Relaxation of a shock in a biased exclusion process with up to 2 particles a site

A particle hops from a site with a to a neighbour with b at rate u(a)v(b) times 9/10 to the right and 1/10 to the left, where u(1…2) = 2, 3 and v(0…1) = 3, 4. Detailed balance makes minus the generator similar to a symmetric H = Σhᵢ on the infinite chain. Bound Δ, the infimum of its positive spectrum over finite changes to the empty chain, the full chain and the kink that is empty on the left and full on the right.

All bounds are rounded outwards (lower ones down, upper ones up). The percentage width comes from the printed bounds, as does the percentage after “more than”, which is rounded up.

By occupations, minus the generator has these nonzero blocks on one bond:
01 10: [[3,−3], [−27,27]]/5, eigenvalues 0, 6
02 11 20: [[9,−9,0], [−72,80,−8], [0,−81,81]]/10, characteristic polynomial x(100x² − 1700x + 6633), eigenvalues 0, (85 − 4√37)/10, (85 + 4√37)/10
12 21: [[6,−6], [−54,54]]/5, eigenvalues 0, 12
The largest eigenvalue of any block is at most 12. The slowest blocks on two bonds are
001 010 100: [[3,−3,0], [−27,30,−3], [0,−27,27]]/5, eigenvalues 0, 21/5, 39/5
002 011 020 101 110 200: [[9,−9,0,0,0,0], [−72,86,−8,−6,0,0], [0,−81,90,0,−9,0], [0,−54,0,60,−6,0], [0,0,−72,−54,134,−8], [0,0,0,0,−81,81]]/10, eigenvalues 0, 4.34, 7.04, 7.61, 11.2, …
012 021 102 111 120 201 210: [[18,−12,−6,0,0,0,0], [−108,117,0,−9,0,0,0], [−54,0,63,−9,0,0,0], [0,−72,−72,160,−8,−8,0], [0,0,0,−81,93,0,−12], [0,0,0,−81,0,87,−6], [0,0,0,0,−108,−54,162]]/10, eigenvalues 0, 5.57, 6.94, 8.82, 12.0, …
022 112 121 202 211 220: [[9,−9,0,0,0,0], [−72,92,−12,−8,0,0], [0,−108,120,0,−12,0], [0,−81,0,90,−9,0], [0,0,−108,−72,188,−8], [0,0,0,0,−81,81]]/10, eigenvalues 0, 5.26, 7.66, 9.99, 13.6, …
122 212 221: [[6,−6,0], [−54,60,−6], [0,−54,54]]/5, eigenvalues 0, 42/5, 78/5

Upper bounds. A lone particle or hole has the band w(1 − (3/5)cos k), with w = 6 or 12, so Δ ≤ 12/5. A kink's sector has exactly one zero mode, so by min–max the second level of any truncation is at least Δ. The configurations …00122…, …001022…, …002122…, …0010022…, …0011122…, …0022122… give [[18,−6,−12,0,0,0], [−54,69,0,−6,−9,0], [−108,0,129,0,−9,−12], [0,−54,0,69,0,0], [0,−72,−72,0,178,0], [0,0,−108,0,0,129]]/10, whose lowest level is about 0.0580 and whose second is at most 5.22. A droplet, a few particles in the empty chain or holes in the full one, has no zero mode, so its first level counts. It is taken up to translation, at k = 0. Keeping more and more configurations:
sector of | configurations kept | Δ ≤ | seconds, including any abandoned larger truncations
…0022… | 5, 19, 147 | 5.99, 3.54, 2.71 | 0.6
…00122… | 6, 22, 164 | 5.22, 3.48, 2.70 | 0.7
…00200… | 3, 5, 9, 15, 31 | 5.23, 4.90, 4.78, 4.75, 4.75 | 0.05
…002100… | 8, 19, 53, 134, 526 | 6.53, 6.32, 6.29, 6.29, 6.29 | 1
…22022… | 3, 5, 9, 15, 31 | 6.54, 6.39, 6.38, 6.38, 6.38 | 0.05
…220122… | 8, 19, 53, 134, 526 | 7.42, 7.32, 7.32, 7.32, 7.32 | 1

Lower bounds. Let εₘ be the least nonzero level of m consecutive terms with open ends. Terms more than 1 apart commute, so their products are ≥ 0, and ‖h‖ ≤ 12. Squaring the block and adding its translates, as Knabe did, then gives Δ ≥ (mεₘ − 12)/(m − 1). Gosset and Mozgunov's weights j(m + 1 − j) on the terms give (28/27)(ε₆ − 9/7) at m = 6. More flexibly, a semidefinite program makes Σᵢⱼhᵢhⱼ/(m − |i − j|) − γΣhᵢ/m + Y⊗1 − 1⊗Y ≥ 0 on the block, where Y acts on the excited states of m − 1 terms, within each class of strings that they connect. Over all translates Y cancels and only distant products are missing, so H² ≥ γH and Δ ≥ γ.
m | largest matrix | εₘ ≥ | particles in it | Knabe | Gosset–Mozgunov | unknowns in Y | γ | seconds
2 | 7 | 21/5 | 1 | none | none | 5 | 2.39999 | 0.02
3 | 19 | 3.454 | 1 | none | none | – | not run | <0.01
4 | 51 | 3.087 | 1 | 0.116 | 0.817 | – | not run | 0.01
5 | 141 | 2.882 | 1 | 0.6025 | 1.27 | – | not run | 0.04
6 | 393 | 2.756 | 1 | 0.9072 | 1.52 | – | not run | 0.4

At m = 2, setting Y = 0 costs under 0.1% of γ.

So 2.39999 ≤ Δ ≤ 12/5, a width of under 0.001% of the upper bound. No kink or droplet has a positive level more than 0.00042% below the lower of the lone particle's and hole's bands.